Partition function of an Ising ferromagnet on a 3×3 square grid

Spins σ = ±1 on sites a to i have H = −ΣJσσ′ over 12 bonds.
J = 1: ab, ad, bc, be, cf, de, dg, ef, eh, fi, gh, hi
Bound ln Z at kT = 2.

Bounds are rounded outwards (lower ones down, upper ones up), and the gaps between them come from the printed numbers.

As a trial state, keep only the tree ad, be, cf, de, dg, ef, eh, hi. Correlations multiply along it, with t = tanh(1/2) = 0.4621, so the other bonds' J⟨σσ⟩ are: ab via de, t³; bc via ef, t³; fi via eh, t³; gh via de, t³. Gibbs–Bogoliubov adds (4t³)/T to 9 ln 2 + 8 ln cosh(1/2), so ln Z ≥ 7.396. Retuning the tree's correlations gives 7.586, with eh moving most, to 0.76.

If a random tree contains each bond with probability ρ, then H is the mean of tree models with couplings J/ρ, and convexity bounds ln Z from above. With the two trees
ab, ad, bc, cf, dg, eh, fi, gh
ab, bc, be, de, ef, eh, gh, hi
equally likely, ln Z ≤ 9 ln 2 + 4 ln cosh(1/2) + 4 ln cosh(1) ≤ 8.454. Over all 192 spanning trees, ρ is the effective resistance: 7/12 on be, de, ef, eh; 17/24 on ab, ad, bc, cf, dg, fi, gh, hi. That gives 8.316.

Any n sites can hold Σρ ≤ n − 1, and within that limit the best ρ evens out |J|/ρ. The densest part is the whole graph, with Σ|J| = 12 for eight tree bonds. So ln Z ≤ 9 ln 2 + 8 ln cosh(3/4) ≤ 8.305, whatever the signs.

Splitting Z by the relative signs of some spins merges them into one, which feels the sum of their fields. Each line bounds one branch's ln Z with its own best ρ, after any constant ΣJσσ′/T among the merged spins.
a = e: field 2b + 2d + f + h; 8 ln 2 + 2 ln cosh(1) + 5 ln cosh(4/5) ≤ 7.8666
a = −e: field −f − h; 8 ln 2 + 3 ln cosh(2/3) + 4 ln cosh(1/2) ≤ 6.6481
a = e = i: field 2b + 2d + 2f + 2h; 7 ln 2 + 6 ln cosh(1) ≤ 7.4548
a = e = −i: field 2b + 2d; 7 ln 2 + 2 ln cosh(1) + 4 ln cosh(1/2) ≤ 6.2001
a = −e = i: field 0; 7 ln 2 + 4 ln cosh(1/2) ≤ 5.3325
a = −e = −i: field −2f − 2h; 7 ln 2 + 2 ln cosh(1) + 4 ln cosh(1/2) ≤ 6.2001
a = e = i = c: field 3b + 2d + 3f + 2h; 6 ln 2 + 2 ln cosh(3/2) + 3 ln cosh(1) ≤ 7.1712
a = e = i = −c: field b + 2d + f + 2h; 6 ln 2 + 3 ln cosh(1) + 2 ln cosh(1/2) ≤ 5.7005
a = e = −i = c: field 3b + 2d + f; 6 ln 2 + ln cosh(3/2) + ln cosh(1) + 3 ln cosh(1/2) ≤ 5.8085
a = e = −i = −c: field b + 2d − f; 6 ln 2 + ln cosh(1) + 4 ln cosh(1/2) ≤ 5.0732
a = −e = i = c: field b + f; 6 ln 2 + 4 ln cosh(1/2) ≤ 4.6394
a = −e = i = −c: field −b − f; 6 ln 2 + 4 ln cosh(1/2) ≤ 4.6394
a = −e = −i = c: field b − f − 2h; 6 ln 2 + ln cosh(1) + 4 ln cosh(1/2) ≤ 5.0732
a = −e = −i = −c: field −b − 3f − 2h; 6 ln 2 + ln cosh(3/2) + ln cosh(1) + 3 ln cosh(1/2) ≤ 5.8085
The table sums Z over these branches and those of further splits, giving each its own retuned tree for the lower bound. The spins are picked greedily for the upper bound, in an untimed search. Gaps are relative to ln Z − 9 ln 2, which by enumeration is 1.654.
spins merged | ln Z ≥ | ln Z ≤ | gap | time
ae | 7.725 | 8.126 | 24% | 0.06 s
aei | 7.842 | 7.980 | 8.3% | 0.02 s
aeic | 7.866 | 7.935 | 4.2% | 0.05 s
aeicg | 7.891 | 7.892 | 0.060% | 0.02 s

Of four rings of 4 bonds, none is frustrated. Enumeration gives the levels −12 (×2), −8 (×8), −6 (×32), −4 (×46), … and ln Z = 7.892. Bethe's choice ρ = 1 gives 7.680, which the bounds already show to be too low. At other temperatures, without branching, ln Z is bounded as follows.
T | tree ≥ | exact | reweighted ≤
8 | 6.30 | 6.33 | 6.38
4 | 6.50 | 6.62 | 6.79
1 | 12.77 | 12.81 | 13.09
1/2 | 24.69 | 24.69 | 24.72